A stack of four layers of electrons and holes

Fermions with the Coulomb interaction fill parallel planes, each with density 1/(πr_s²) and a neutralizing background in that plane, with no tunnelling. In Hartree units, we bound the ground-state energy per particle, ε, for d = 4, 15 and 30.

Layer | Height z | Charge | r_s | Flavours | Principal masses
1 | 0 | −1 | 15 | 6 | 1, 5
2 | d | 1 | 8 | 2 | 1
3 | 2d | −1 | 8 | 2 | 1, 2
4 | 3d | 1 | 10 | 1 | 5

Bounds on ε are rounded outwards (lower ones down, upper ones up). Gaps and the trial's gain come from the printed numbers.

A layer with ν flavours has kinetic energy at least t = 1/(ν m r_s²), and its Fermi sea has the exchange energy −8/(3π√ν r_s), with m the masses' geometric mean and exchange reduced by the ellipse. From above, each layer is independently a sea, a polarized sea or a crystal (a polarized determinant of Gaussians on a triangular lattice). Let x be its share of the particles.

Layer | Share x | t | Exchange | Best state | Kinetic | Potential
1 | 64/658 | 0.000331 | −0.0222 | crystal | 0.00631 | −0.06753
2 | 225/658 | 0.00781 | −0.0750 | crystal | 0.02243 | −0.11791
3 | 225/658 | 0.00552 | −0.0745 | crystal | 0.02029 | −0.12178
4 | 144/658 | 0.00200 | −0.0849 | crystal | 0.00656 | −0.10409
So Σxt = 0.00503 and ε ≤ −0.0946.

From below (Onsager, Lieb–Narnhofer), smear each charge of layer i, and its background, over a ball of radius Rᵢ, and let zᵢⱼ be the layers' distances. By Newton's theorem that can only lower repulsion, and leaves attraction alone if Rᵢ + Rⱼ ≤ zᵢⱼ. The smeared energy is positive, once the self-energies 3x/(5R) are added. A sheet's potential is −2πn|z|, so unsmearing the backgrounds costs xᵢ⟨|zᵢⱼ + h − h′| − zᵢⱼ⟩/r_s,j² for each ordered pair of layers, h and h′ being heights in their balls. Within a layer that's 18xR/(35r_s²). For hollow shells 3/5 and 18/35 become 1/2 and 2/3.

d = 4 | 1 | 2 | 3 | 4
R | 1.88 | 2.12 | 1.88 | 2.12
R/r_s | 0.13 | 0.27 | 0.24 | 0.21
self-energy | 0.03104 | 0.09678 | 0.10913 | 0.06194
own background | 0.00042 | 0.00583 | 0.00517 | 0.00239
Opposite charges about touch for 1–2 (1.88 + 2.12 ≤ 4), 2–3 (2.12 + 1.88 ≤ 4) and 3–4 (1.88 + 2.12 ≤ 4). No two layers' balls overlap. So ε ≥ 0.00503 − 0.29889 − 0.01381, which certifies −0.3077.

d = 15 | 1 | 2 | 3 | 4
R | 7.4 | 7.6 | 7.3 | 7.7
R/r_s | 0.49 | 0.95 | 0.91 | 0.77
self-energy | 0.00789 | 0.02700 | 0.02811 | 0.01705
own background | 0.00165 | 0.02088 | 0.02006 | 0.00867
Opposite charges about touch for 1–2 (7.4 + 7.6 ≤ 15), 2–3 (7.6 + 7.3 ≤ 15) and 3–4 (7.3 + 7.7 ≤ 15). No two layers' balls overlap. So ε ≥ 0.00503 − 0.08005 − 0.05126, which certifies −0.1263.

d = 30 | 1 | 2 | 3 | 4
R | 16.2 | 8.6 | 8.6 | 10.8
R/r_s | 1.1 | 1.1 | 1.1 | 1.1
self-energy | 0.00360 | 0.02386 | 0.02386 | 0.01216
own background | 0.00360 | 0.02363 | 0.02363 | 0.01216
No two layers' balls overlap. So ε ≥ 0.00503 − 0.06348 − 0.06302, which certifies −0.1215.

ε ≥ | d = 4 | d = 15 | d = 30
equal shells | −0.2628 (R = 2) | −0.1282 (R = 7.5) | −0.1282 (R = 7.5)
unequal shells | −0.2620 | −0.1273 | −0.1265
unequal balls | −0.3077 | −0.1263 | −0.1215
best gap/0.0996, the trial's gain over Σxt | 168% | 32% | 27%